Ground-state bootstrap of three planar rotors with cosine coupling

The angles φⱼ have period 2π, and nⱼ = −i ∂/∂φⱼ has no cut-off. H = n₁² + n₂² + n₃² + V, with
  V = −2 cos 2φ₁ − cos(φ₁ + φ₃) − 2 cos 2φ₂ − cos(φ₂ − φ₃) − 2 cos 2φ₃.
Bound the ground energy E₀ on both sides.

Bounds are rounded outwards (lower ones down, upper ones up). Gaps and growth factors come from the printed numbers.

The ground state is invariant under (φ₁, φ₂, φ₃) → (−φ₁, −φ₂, −φ₃), (φ₁, φ₂, φ₃) → (φ₁ + π, φ₂ + π, φ₃ + π) and (φ₁, φ₂) → (−φ₂, −φ₁). For an angle θ, write i[H, θ] = 2κm with [θ, m] = i, and V′ = i[m, V]. The stationarity of m sin tθ is the recursion 2κt⟨m cos tθ m⟩ = ⟨V′ sin tθ⟩ − ½κt³⟨cos tθ⟩. For instance, at t = 1:
  θ = 2φ₁: κ = 4, m = 0.5n₁, V′ = 2 sin 2φ₁ + 0.5 sin(φ₁ + φ₃)
    ⟨m cos θ m⟩ = (4 − 8⟨cos 2φ₁⟩ + ⟨cos(φ₁ − φ₃)⟩ − 4⟨cos 4φ₁⟩ − ⟨cos(3φ₁ + φ₃)⟩)/32
  θ = φ₁ + φ₃: κ = 2, m = 0.5n₁ + 0.5n₃, V′ = 2 sin 2φ₁ + sin(φ₁ + φ₃) − 0.5 sin(φ₂ − φ₃) + 2 sin 2φ₃
    ⟨m cos θ m⟩ = (2 + ⟨cos(φ₁ + φ₂)⟩ − 4⟨cos(φ₁ + φ₃)⟩ + 8⟨cos(φ₁ − φ₃)⟩ − 4⟨cos(3φ₁ + φ₃)⟩ − 2⟨cos(2φ₁ + 2φ₃)⟩ − 4⟨cos(φ₁ + 3φ₃)⟩ − ⟨cos(φ₁ − φ₂ + 2φ₃)⟩)/16
  θ = 2φ₃: κ = 4, m = 0.5n₃, V′ = 0.5 sin(φ₁ + φ₃) − 0.5 sin(φ₂ − φ₃) + 2 sin 2φ₃
    ⟨m cos θ m⟩ = (4 + ⟨cos(φ₁ − φ₃)⟩ + ⟨cos(φ₂ + φ₃)⟩ − 8⟨cos 2φ₃⟩ − ⟨cos(φ₁ + 3φ₃)⟩ − ⟨cos(φ₂ − 3φ₃)⟩ − 4⟨cos 4φ₃⟩)/32

For a real periodic F, H is the local energy ε = (H exp F)/exp F plus a positive form in the operators ∂ⱼ − ∂ⱼF. Take
  F = 0.36 cos 2φ₁ + 0.15 cos(φ₁ + φ₃) + 0.36 cos 2φ₂ + 0.15 cos(φ₂ − φ₃) + 0.37 cos 2φ₃
  ∂₁F = −0.72 sin 2φ₁ − 0.15 sin(φ₁ + φ₃)
  ∂₂F = −0.72 sin 2φ₂ − 0.15 sin(φ₂ − φ₃)
  ∂₃F = −0.15 sin(φ₁ + φ₃) + 0.15 sin(φ₂ − φ₃) − 0.74 sin 2φ₃
  ε = −0.8372 − 0.56 cos 2φ₁ − 0.0225 cos(φ₁ + φ₂) − 0.7 cos(φ₁ + φ₃) − 0.219 cos(φ₁ − φ₃) − 0.56 cos 2φ₂ − 0.219 cos(φ₂ + φ₃) − 0.7 cos(φ₂ − φ₃) − 0.52 cos 2φ₃ + 0.2592 cos 4φ₁ + 0.108 cos(3φ₁ + φ₃) + 0.0225 cos(2φ₁ + 2φ₃) + 0.111 cos(φ₁ + 3φ₃) + 0.0225 cos(φ₁ − φ₂ + 2φ₃) + 0.2592 cos 4φ₂ + 0.108 cos(3φ₂ − φ₃) + 0.0225 cos(2φ₂ − 2φ₃) + 0.111 cos(φ₂ − 3φ₃) + 0.2738 cos 4φ₃
A sum of squares proves ε ≥ −3.5, so E₀ ≥ −3.5.

At level L, an operator O combines products of up to L of V's exponentials, and of up to L − 1 with one nⱼ. Every state has ⟨O†O⟩ ≥ 0, and the ground state is stationary and has ⟨O†[H, O]⟩ ≥ 0 too. The least and greatest ⟨H⟩ that they allow bound E₀, by exactly checked semidefinite duals. The gap is from the lower bound to the best trial energy, relative to the energy gained from V, −E₀ ≈ 2.37.

L | operators | lower, from ⟨O†O⟩ alone | lower | upper | gap | seconds
1 | 14 | −3.13 | −2.90 | none | 0.22 | 0.08
2 | 86 | −2.417 | −2.395 | 0.95 | 0.012 | 4

Trial states give E₀ ≤ −2.339 (a product state) and E₀ ≤ −2.367 (all |nⱼ| ≤ 9). With constraints left out at level 2:

restriction | lower | distance from the best trial energy grows by
no exponential multiplies an nⱼ | −2.50 | ×4.8
⟨O†[H, O]⟩ ≥ 0 only at level 1, stationarity kept | −2.413 | ×1.6
no product of two exponentials | −2.50 | ×4.8
no new operator uses 2φ₁ or 2φ₂ | −2.50 | ×4.8
no new operator uses φ₁ + φ₃ or φ₂ − φ₃ | −2.52 | ×5.5

The constraints bound other means too. The last two columns are uncertified.

mean of | certified at level 2, with ⟨H⟩ ≤ the trial energy | an optimum of ⟨O†O⟩ ≥ 0 at level 1 | product state
cos(φ₁ + φ₃) | [0.666, 0.744] | 0.59 | 0.71
cos 2φ₁ | [0.490, 0.535] | 0.57 | 0.52
cos 2φ₃ | [0.517, 0.566] | 0.60 | 0.56
n₁² | [0.63, 0.77] | 0.49 | 0.73
n₁n₂ | [−0.024, 0.030] | 0 within 10⁻⁴ | 0 within 10⁻⁴
n₃² | [0.72, 0.87] | 0.56 | 0.83

Second-order perturbation theory gives −2.000, which is provably too high. The harmonic approximation min V + ½Σω, with min V ≈ −8 and ω ≈ 4, 4.24, 4.69, gives −1.535, which is provably too high.